Weighted Anderson clusters for the spin-½ Heisenberg chain of linked tetrahedra

Each cell n ∈ ℤ has spins aₙ, bₙ, cₙ and dₙ of length ½ (ħ = 1), and

H = Σₙ [aₙ·bₙ + aₙ·cₙ + aₙ·dₙ + bₙ·cₙ + bₙ·dₙ + cₙ·dₙ + dₙ·aₙ₊₁].

Bound the ground-state energy per cell, e, by sharing each coupling among its copies in a finite cluster, equally and then optimally.

Gaps come from the printed, rounded bounds.

If the translates of K add up to H, then e is at least K's lowest level. All bounds are verified and rounded outwards. On the consecutive sites a₁, b₁, c₁, d₁, a₂ (written a₁…a₂), equal shares give

K = a₁·b₁ + a₁·c₁ + a₁·d₁ + b₁·c₁ + b₁·d₁ + c₁·d₁ + d₁·a₂.

The sectors of K begin at −1.75 for total spin ½ (5 multiplets), −0.75 for 3/2 (4) and 1.75 for 5/2 (1). So e ≥ −1.75.

On a₁…a₃, equal shares give

K = (1/2) (a₁·b₁ + a₂·b₂ + a₁·c₁ + a₂·c₂ + a₁·d₁ + a₂·d₂ + b₁·c₁ + b₂·c₂ + b₁·d₁ + b₂·d₂ + c₁·d₁ + c₂·d₂ + d₁·a₂ + d₂·a₃).

The sectors of K begin at −1.714 for total spin ½ (42 multiplets), −1.363 for 3/2 (48), −0.768 for 5/2 (27), 0.324 for 7/2 (8) and 1.75 for 9/2 (1). So e ≥ −1.714.

On average the two lowest multiplets have ⟨a₁·b₁⟩ = −0.25 and ⟨a₂·b₂⟩ = 0.00; ⟨a₁·c₁⟩ = −0.25 and ⟨a₂·c₂⟩ = 0.00; ⟨a₁·d₁⟩ = −0.19 and ⟨a₂·d₂⟩ = −0.38; ⟨b₁·c₁⟩ = −0.25 and ⟨b₂·c₂⟩ = −0.75; ⟨b₁·d₁⟩ = −0.19 and ⟨b₂·d₂⟩ = 0.00; ⟨c₁·d₁⟩ = −0.19 and ⟨c₂·d₂⟩ = 0.00; ⟨d₁·a₂⟩ = −0.38 and ⟨d₂·a₃⟩ = −0.58. To first order, moving part of a positive coupling to a copy with a higher mean raises the mean level, though the joint optimum need not follow this for every copy. Optimizing and rounding gives

K = (1/3) a₁·b₁ + (2/3) a₂·b₂ + (1/3) a₁·c₁ + (2/3) a₂·c₂ + (1/3) a₁·d₁ + (2/3) a₂·d₂ + (1/3) b₁·c₁ + (2/3) b₂·c₂ + (1/3) b₁·d₁ + (2/3) b₂·d₂ + (1/3) c₁·d₁ + (2/3) c₂·d₂ + (2/3) d₁·a₂ + (1/3) d₂·a₃.

The sectors of K begin at −1.6843 for total spin ½, −1.432 for 3/2, −0.916 for 5/2, 0.027 for 7/2 and 1.75 for 9/2. So e ≥ −1.685.

Matrix-product states of bond dimension χ give e ≤ −1.541 (χ = 2), −1.623 (χ = 4), −1.634 (χ = 8), −1.635 (χ = 16) and −1.636 (χ = 32 to 48). For 13 of the 33 clusters tried, picked by their results, the table has the lower bound with equal shares, that level's total spin, and the bound with optimized shares. A gap is the distance to −1.636 as a fraction of |e| ≈ 1.636.

cluster | spins | states | equal shares | total spin | gap | optimized | gap | time
a₁…a₂ | 5 | 32 | −1.75 | degenerate | 7.0% | −1.75 | 7.0% | 0.01 s
d₁…a₃ | 6 | 64 | −1.75 | 0 | 7.0% | −1.75 | 7.0% | 0.01 s
a₁…c₂ | 7 | 128 | −1.75 | degenerate | 7.0% | −1.75 | 7.0% | 0.02 s
a₁…d₂ | 8 | 256 | −1.75 | degenerate | 7.0% | −1.75 | 7.0% | 0.02 s
a₁…a₃ | 9 | 512 | −1.714 | degenerate | 4.8% | −1.685 | 3.0% | 0.04 s
b₁…b₃ | 9 | 512 | −2.103 | ½ | 29% | −1.75 | 7.0% | 0.1 s
c₁…c₃ | 9 | 512 | −2.103 | ½ | 29% | −1.75 | 7.0% | 0.1 s
d₁…d₃ | 9 | 512 | −1.714 | degenerate | 4.8% | −1.685 | 3.0% | 0.04 s
d₁…a₄ | 10 | 1024 | −1.705 | 0 | 4.2% | −1.685 | 3.0% | 0.2 s
a₁…c₃ | 11 | 2048 | −1.714 | degenerate | 4.8% | −1.685 | 3.0% | 0.4 s
a₁…d₃ | 12 | 4096 | −1.705 | degenerate | 4.2% | −1.685 | 3.0% | 2 s
a₁…a₄ | 13 | 8192 | −1.696 | degenerate | 3.7% | −1.663 | 1.7% | 0.8 s
d₁…a₅ | 14 | 16384 | −1.687 | 0 | 3.1% | −1.663 | 1.7% | 10 s

So −1.663 ≤ e ≤ −1.636. The lower bound comes from the row a₁…a₄, whose shares are listed below. Optimized, a₁…a₃ already beats the −1.687 of 14 spins with equal shares. The cluster b₁…b₃, which cuts a₁·b₁, a₁·c₁, a₁·d₁ on the left and a₃·c₃, a₃·d₃, b₃·c₃, b₃·d₃ on the right, leaves an optimized gap of 0.114, which is 2.3 times the 0.049 of a₁…a₃, which cuts d₀·a₁ on the left and a₃·b₃, a₃·c₃, a₃·d₃ on the right.

On a₁…a₄, the rounded shares below, listed from left to right, prove e ≥ −1.663. At the optimum, some state of the lowest level gives all copies of a term one mean. The means are uncertified.

term | copies' means at equal shares (averaged over several lowest states) | new shares | common mean at the optimum | trial state
aₙ·bₙ | −0.25, 0.00, 0.00 | 0.19, 0.41, 0.4 | 0.000 | 0.000
aₙ·cₙ | −0.25, 0.00, 0.00 | 0.19, 0.41, 0.4 | 0.000 | 0.000
aₙ·dₙ | −0.20, −0.46, −0.35 | 0.15, 0.5, 0.35 | −0.456 | −0.463
bₙ·cₙ | −0.25, −0.75, −0.75 | 0.27, 0.39, 0.34 | −0.750 | −0.750
bₙ·dₙ | −0.20, 0.00, 0.00 | 0.23, 0.47, 0.3 | 0.000 | 0.000
cₙ·dₙ | −0.20, 0.00, 0.00 | 0.23, 0.47, 0.3 | 0.000 | 0.000
dₙ·aₙ₊₁ | −0.35, −0.46, −0.61 | 0.35, 0.5, 0.15 | −0.456 | −0.424

Periodic rings have the uncertified energies per cell −1.7500 for 2 cells (below [−1.663, −1.636]), −1.6843 for 3 (below) and −1.6628 for 4 (inside).